Free energy of a spin-1/2 Heisenberg cluster on an open chain of 7

Quantum spins a, b, c, d, e, f, g of size 1/2 have H = ΣJ S·S′ = a·b + c·d + e·f − (b·c + d·e + f·g). With ħ and Boltzmann's constant 1, bound F = −T ln Z at T = 1/2.

Bounds are rounded outwards (lower ones down, upper ones up), and the gaps between them come from the printed numbers.

There are 2⁷ = 128 states. With X = S(S + 1) = 3/4, the means mₙ of Hⁿ over them are m₁ = 0, m₂ = ΣJ²XX′/3 = (3×(3/4)² + 3×(3/4)²)/3 = 9/8 and, with no triangles, m₃ = −ΣJ³XX′/6 = −(3×(3/4)² − 3×(3/4)²)/6 = 0. Exact integer traces give the next ones as 51/16, 0, 3327/256, 0.

Adding angular momenta, a·b ≥ −3/4, −b·c ≥ −1/4, c·d ≥ −3/4, −d·e ≥ −1/4, e·f ≥ −3/4 and −f·g ≥ −1/4, so H ≥ −3. Likewise a·b ≤ 1/4, −b·c ≤ 3/4, c·d ≤ 1/4, −d·e ≤ 3/4, e·f ≤ 1/4 and −f·g ≤ 3/4, so H ≤ 3.

Z/128 is the mean over the spectrum of φ(x) = exp(−2x), whose derivatives alternate in sign. A Gauss, Radau or Lobatto rule replaces the spectrum by a few weighted nodes with the same first K moments. It fixes none, one or both of those two ends as nodes, and the others are the roots of an orthogonal polynomial. By Hermite's remainder it overestimates Z if it has a node at −3, and otherwise underestimates it.
K = 2: Radau gives (1/9) φ(−3) + (8/9) φ(3/8) ≈ 44.83 + 0.42, so F ≥ −4.333.
   Radau gives (8/9) φ(−3/8) + (1/9) φ(3) ≈ 1.882 + 0.0003, so F ≤ −2.742.
K = 3: Lobatto gives (1/16) φ(−3) + (7/8) φ(0) + (1/16) φ(3) ≈ 25.21 + 0.88 + 0.0002, so F ≥ −4.057.
   Gauss, from the roots of 8x² − 9, gives 0.5000 φ(−3√2/4) + 0.5000 φ(3√2/4) ≈ 4.171 + 0.060, so F ≤ −3.147.
K = 4: Radau, from the roots of 126x² − 82x − 111, gives (41/1692) φ(−3) + 0.6111 φ(−0.6680) + 0.3647 φ(1.319) ≈ 9.78 + 2.32 + 0.03, so F ≥ −3.674.
   Radau, from the roots of 126x² + 82x − 111, gives 0.36466 φ(−1.3188) + 0.6111 φ(0.6680) + (41/1692) φ(3) ≈ 5.098 + 0.161 + 6×10⁻⁵, so F ≤ −3.255.
K = 5: Lobatto, from the roots of 42x² − 37, gives (41/2728) φ(−3) + 0.48497 φ(−√1554/42) + 0.4850 φ(√1554/42) + (41/2728) φ(3) ≈ 6.063 + 3.169 + 0.074 + 4×10⁻⁵, so F ≥ −3.542.
   Gauss, from the roots of 6x³ − 17x, gives 0.19853 φ(−√102/6) + (41/68) φ(0) + 0.1985 φ(√102/6) ≈ 5.753 + 0.603 + 0.007, so F ≤ −3.351.
K = 6: Radau, from the roots of x³ − 0.87817x² − 2.2618x + 0.77363, gives 0.007838 φ(−3) + 0.30869 φ(−1.3064) + 0.5480 φ(0.3171) + 0.1355 φ(1.867) ≈ 3.162 + 4.210 + 0.291 + 0.003, so F ≥ −3.445.
   Radau, from the roots of x³ + 0.87817x² − 2.2618x − 0.77363, gives 0.13549 φ(−1.8675) + 0.5480 φ(−0.3171) + 0.3087 φ(1.306) + 0.007838 φ(3) ≈ 5.675 + 1.033 + 0.023 + 2×10⁻⁵, so F ≤ −3.379.

Twenty traces took 0.01 s. Gaps are relative to −T ln 128 − F, which is 0.978 at the last row's midpoint, and some odd K are skipped.
K | F ≥ | F ≤ | gap
6 | −3.445 | −3.379 | 6.7%
7 | −3.420 | −3.396 | 2.5%
8 | −3.4077 | −3.4011 | 0.67%
9 | −3.4051 | −3.4031 | 0.20%
10 | −3.40390 | −3.40349 | 0.042%
12 | −3.403650 | −3.403637 | 0.0013%
14 | −3.40364176 | −3.40364159 | 1.7×10⁻⁵%
For the lower bound at K = 6, the floor −2.52 from a certified diagonalization gives −3.420.

Lieb's coherent-state bounds put Z/128 between those of classical spins of lengths S and S + 1. On this tree they are products of sinh(u)/u over bonds, where u is |J|/T times the two lengths. The shorter spins have u = 1/2 (×6) and the longer ones 9/2 (×6), so −9.34 ≤ F ≤ −2.54.

The susceptibility has χT = tr M²e^(−H/T)/Z, with M = ΣSᶻ. The same rules bound that trace, on the spectrum weighted by M², and it is divided by the opposite bound on Z. The mean of M² over all states is ΣX/3 = 7/4, that of M²H is (2/9)ΣJXX′ = 0, and higher powers of H give 41/32, 0, 159/64, 0. With K = 12:
T | F ≥ | F ≤ | χT ≥ | χT ≤
2 | −9.983 | −9.982 | 1.667 | 1.668
1 | −5.392 | −5.391 | 1.460 | 1.461
1/2 | −3.404 | −3.403 | 0.966 | 0.967
1/4 | −2.754 | −2.750 | 0.41 | 0.44
1/8 | −2.68 | −2.59 | 0.11 | 0.81